A band-filling lower bound for the Hubbard model on the cross-linked ladder at n = 1

Spin-½ electrons move on an infinite one-dimensional lattice with sites A and B in each cell. Each cell's bonds, with the far end's cell offset in brackets, are of three types:
  α (legs): A–A(1), B–B(1), with t = 1
  β (rungs): A–B, with t = 0.5
  γ (diagonals): A–B(1), B–A(1), with t = 0.25
Each site has five bonds.

  H = −Σ_bonds t T_ij + Σ_sites U d_i,

with T_ij = Σ_σ (c†_iσ c_jσ + h.c.), n_i = n_i↑ + n_i↓ and d_i = n_i↑ n_i↓. Here U = 3. There is n = 1 electron per site, and e is the ground-state energy per site. How well does Pauli's principle for the Hubbard operators bound e?

Bounds are rounded outwards (lower ones down, upper ones up). Gaps and percentages come from the printed numbers.

All sites are equivalent, so a ground state averaged over lattice symmetries and spin rotations has ⟨n_iσ⟩ = 1/2. Split c_σ into ξ_σ = c_σ(1 − n_−σ) and η_σ = c_σ n_−σ. Their mean anticommutators are 1/2 and 1/2, with no cross term. On a site Σ_σ η†η = 2d and ξ†η = 0, so for any μ and λ, H − μN is a quadratic form in (ξ, η). Each level ε of the hopping matrix gives it the block [[ε − μ, ε − λ], [ε − λ, ε − μ + 1.5]]. Since 0 ≤ A†A ≤ {A, A†} for any sum A of these operators, the matching block of occupations lies between 0 and diag(1/2, 1/2). Its least energy f is the sum of the negative eigenvalues of that diagonal matrix times the form's block. They solve E² − τE + D = 0, with τ the product's trace and D its determinant. With both spins,
  e ≥ μ + 2 avg f(ε),
where avg is the mean over the levels.

At wave number k the levels solve ε² + (4 cos k)ε + 1.625 − 0.5 cos k + 1.875 cos 2k = 0. Let w sum the products of t over the walks of j steps from A to each site. By j:
    1: 1 on A(−1), A(1); 0.5 on B; 0.25 on B(−1), B(1). Σw² = 2.375.
    2: 2.375 on A; 1.0625 on A(−2), A(2); 1 on B(−1), B, B(1); 0.5 on B(−2), B(2); 0.25 on A(−1), A(1). Σw² = 1475/128.
The moment M_j = avg ε^j is (−1)^j w at the start, and M_2j = Σw². These and longer walks give M_1 = 0, M_2 = 2.375, M_3 = −1.5, M_4 = 1475/128, M_5 = −17.1875, M_6 ≈ 72.960, M_7 ≈ −155.83 and M_8 ≈ 528.74. Numbers marked ≈ are rounded from exact fractions, which the later steps use.

A site's |t| add up to 3, so x = ε/3 lies in [−1, 1], and any polynomial p(x) ≤ f there gives a bound. It suffices that p ≤ 0, p ≤ τ and p² − τp + D ≥ 0, which exact root isolation confirms. The mean of x^j is M_j/3^j, shown rounded where it is long.
  μ = 0.6, λ = 0: τ = ε + 0.15, D = 0.075ε − 0.135, p = −1.314x² + 1.5x − 0.436, and 0.6 + 2(−0.436 − 1.314 × 19/72) gives e ≥ −0.9655.
  μ = 0.9, λ = 0.1: τ = ε − 0.15, D = −0.025ε − 0.1375, p = 0.703x⁴ − 0.068x³ − 1.812x² + 1.617x − 0.513, and 0.9 + 2(−0.513 − 1.812 × 19/72 − 0.068 × (−1/18) + 0.703 × 0.14226) gives e ≥ −0.8748.
  μ = 0.8, λ = 0.1: τ = ε − 0.05, D = 0.025ε − 0.1425, p = −1.138x⁶ − 0.131x⁵ + 2.187x⁴ − 0.018x³ − 2.289x² + 1.63x − 0.426, and 0.8 + 2(−0.426 − 2.289 × 19/72 − 0.018 × (−1/18) + 2.187 × 0.14226 − 0.131 × (−0.070730) − 1.138 × 0.10008) gives e ≥ −0.8451.
For the last, with each entry rounded from its exact value:
ε | τ | D | roots | f | p
−3 | −3.050 | −0.218 | −3.120, 0.070 | −3.120 | −3.147
−2.25 | −2.300 | −0.199 | −2.383, 0.083 | −2.383 | −2.408
−1.5 | −1.550 | −0.180 | −1.659, 0.109 | −1.659 | −1.688
−0.75 | −0.800 | −0.161 | −0.967, 0.167 | −0.967 | −0.968
0 | −0.050 | −0.143 | −0.403, 0.353 | −0.403 | −0.426
0.75 | 0.700 | −0.124 | −0.146, 0.846 | −0.146 | −0.154
1.5 | 1.450 | −0.105 | −0.069, 1.519 | −0.069 | −0.071
2.25 | 2.200 | −0.086 | −0.039, 2.239 | −0.039 | −0.040
3 | 2.950 | −0.068 | −0.023, 2.973 | −0.023 | −0.185

Upper bounds come from trial states. Uncorrelated sites, filled at random so as to minimize just the on-site terms, have energy 0. A Hartree–Fock state in a doubled cell (local spins up to 0.31, hardly any net spin) gives e ≤ −0.6372. Matrix-product states of bond dimension 16, 40 and 100 give e ≤ −0.6948, −0.7132 and −0.7202. A gap is the distance from a lower bound to −0.7202, relative to the energy 0.7202 gained over the uncorrelated sites.

Higher degrees use longer walks:
highest degree allowed | μ | λ | lower bound | gap | seconds
2 | 0.6 | 0 | −0.9655 | 34% | 0.2
4 | 0.9 | 0.1 | −0.8748 | 21% | 0.1
6 | 0.8 | 0.1 | −0.8451 | 17% | 0.2
8 | 0.94 | 0.15 | −0.8327 | 16% | 0.2
12 | 0.87 | 0.13 | −0.8275 | 15% | 0.3
16 | 0.93 | 0.13 | −0.8269 | 15% | 0.5
24 | 0.84 | 0.13 | −0.8268 | 15% | 1

Bounding the two parts of H separately gives −1.3190 for the free band (at degree 24) and 0 for the on-site term, a gap of 83%. The table's last row closes 82% of that. With λ = μ, so that no multiple of ξ†η = 0 is added to H − μ Σ c†c, degree 24 gives −1.0503 in place of −0.8268.

Anderson's bound instead spreads one cell of H − μN over equivalent terms of an operator h on the sites A0 B0 A1 B1 A2 B2, numbered from 1, and takes its lowest level over all particle numbers. Sites are named by position, so B1 is site B of cell 1. The best weights, at μ = 1.73, round to
  h = −2(T_13 + T_24 + T_35 + T_46)/4 − 0.07(T_12 + T_56)/2 − 0.43 T_34 − 0.5(T_14 + T_23 + T_36 + T_45)/4 + 1.03(d_1 + d_2 + d_5 + d_6)/4 + 4.97(d_3 + d_4)/2 − 0.72(n_1 + n_2 + n_5 + n_6)/4 − 2.74(n_3 + n_4)/2.
With 0, 1, 2, … electrons the lowest levels are about 0.00, −2.19, −3.92, −4.53, −5.00, −5.16, −5.275, −5.260, −5.21, −4.60, −3.98, −2.64, −0.92. The proved minimum gives e ≥ [−5.2749 + 1.73 × 2]/2 ≥ −0.9075. A separate certificate, not shown, has less rounded coefficients, and its own minimum over all particle numbers gives −0.9074.
Below, U varies, and new upper bounds are from mean-field states.
U | separate parts | degree 24 | cluster | upper bound
0.75 | −1.3190 | −1.1530 | −1.3233 | −1.1257
1.5 | −1.3190 | −1.0222 | −1.1666 | −0.9396
3 | −1.3190 | −0.8268 | −0.9074 | −0.7202
6 | −1.3190 | −0.5847 | −0.5716 | −0.3578
12 | −1.3190 | −0.3550 | −0.2950 | −0.1852
The cluster beats the degree-24 bound at U = 6 and 12.

Result: −0.8268 ≤ e ≤ −0.7202, a gap of 15%. The lower bound comes from band filling at degree 24, by a separate certificate that is not shown. The best mean-field energy found, −0.6372, is too high by 0.0830 to 0.1896.